A strict-correlation bound on the ground state of three electrons hopping on 8 sites in a row

A finite lattice model has three spin-½ electrons, at most two per site. The sites are at A 0, B 1, C 2, D 3, E 4, F 5, G 6, H 7. The Coulomb pair energy 100/r is rounded to w = 100, 50, 33, 25, 20, 17, 14 at distances r = 1, 2, 3, 4, 5, 6, 7. A pair on one site has w = 150. A trap 20r² around D gives the rounded site energies v = A 180, B 80, C 20, D 0, E 20, F 80, G 180, H 320. With n_i counting the particles on site i, the Hamiltonian is Ĥ = T + Σ v_i n_i + W, where W is the total repulsion and T hops with amplitude −t = −10 along the bonds AB, BC, CD, DE, EF, FG, GH. E₀ is its lowest eigenvalue.

Bounds are rounded outwards (lower ones down, upper ones up). Gaps come from the printed numbers.

The pair energies are
    A   B   C   D   E   F   G   H
A 150 100  50  33  25  20  17  14
B     150 100  50  33  25  20  17
C         150 100  50  33  25  20
D             150 100  50  33  25
E                 150 100  50  33
F                     150 100  50
G                         150 100
H                             150

Upper bounds. Without hopping, a best configuration (list of occupied sites) is BDE, with repulsion 50 + 33 + 100 = 183 and site energy 100, so E₀ ≤ 283. A trial vector from diagonalizing 224 states of least |S_z| gives E₀ ≤ 255.13, with ⟨n⟩ = A 0.01, B 0.47, C 0.59, D 0.87, E 0.59, F 0.47, G 0.01, H 2×10⁻⁵ (rounding makes them total 3.01). Gaps are relative to the 27.87 that hopping gains.

Lower bounds. For any potential u, Ĥ = (T + Σ (v_i + u_i) n_i) + (W − Σ u_i n_i). The first part describes free fermions, and is at least the sum of its lowest filled levels, which are rounded down here. The second is classical, and is at least its minimum over the 112 configurations.
1. Take u = 0. The filled levels sum to −2·7.57 + 18.36 = 3.22. The classical minimum is 72, at ADH (tied with AEH). So E₀ ≥ 75.22 (gap 646%).
2. Take u = −v, which leaves bare hopping. The filled levels sum to −2·18.80 − 15.33 = −52.93. The classical minimum is 183 + 100 = 283, at BDE (tied with CDF). So E₀ ≥ 230.07 (gap 90%).
3. Take the mean field of the trial occupations, Σ_{j≠i} w_ij ⟨n_j⟩ + 75⟨n_i⟩, rounded and shifted: u = (44, 84, 138, 145, 138, 84, 44, 0). The filled levels sum to 2·134.80 + 150.05 = 419.65. The classical minimum is 125 − 320 = −195, at ACE (tied with CEG). So E₀ ≥ 224.65 (gap 109%).
4. Maximize over u, which is Kohn–Sham theory with the strictly correlated functional, and round: u = (22, 71, 137, 146, 137, 71, 22, 0). The filled levels sum to 2·133.96 + 142.44 = 410.36. The classical minimum is 125 − 296 = −171, at ACE (tied with BDE, CDF, CEG and CEH). So E₀ ≥ 239.36 (gap 57%).

Before u is rounded, mixtures of the free ground states and of the classical minima share one density, A 0.01, B 0.49, C 0.51, D 0.97, E 0.51, F 0.49, G 0.01, H ≈0 (uncertified; rounding makes them total 2.99). The determinant of the filled levels is itself a trial state, with energy at most 281.6. The gap of 15.77 has two sources: the trial vector lies 8.89 above step 4's sum of levels and 6.88 above its classical minimum. Eight of the vector's likeliest configurations are
configuration | repulsion W | Σu | W − Σu above its minimum | probability
CDF | 100 + 33 + 50 = 183 | 354 | 0 | 0.227
BDE | 50 + 33 + 100 = 183 | 354 | 0 | 0.227
CDE | 100 + 50 + 100 = 250 | 420 | 1 | 0.179
BDF | 50 + 25 + 50 = 125 | 288 | 8 | 0.167
CEF | 50 + 33 + 100 = 183 | 345 | 9 | 0.032
BCE | 100 + 33 + 50 = 183 | 345 | 9 | 0.032
CCE | 150 + 50 + 50 = 250 | 411 | 10 | 0.026
CEE | 50 + 50 + 150 = 250 | 411 | 10 | 0.026

Changing the hopping, with u optimized anew and each gap relative to that hopping's gain:
t | E₀ ≥, with u = 0 | E₀ ≥, best u | E₀ ≤ | gap
2 | 91.1 | 274.53 | 279.98 | 180%
5 | 87.0 | 261.59 | 272.10 | 96%
10 | 75.2 | 239.36 | 255.13 | 57%
20 | 42.9 | 192.83 | 214.30 | 31%
50 | −79.2 | 45.22 | 74.78 | 14%
200 | −811.7 | −731.45 | −686.69 | 4.6%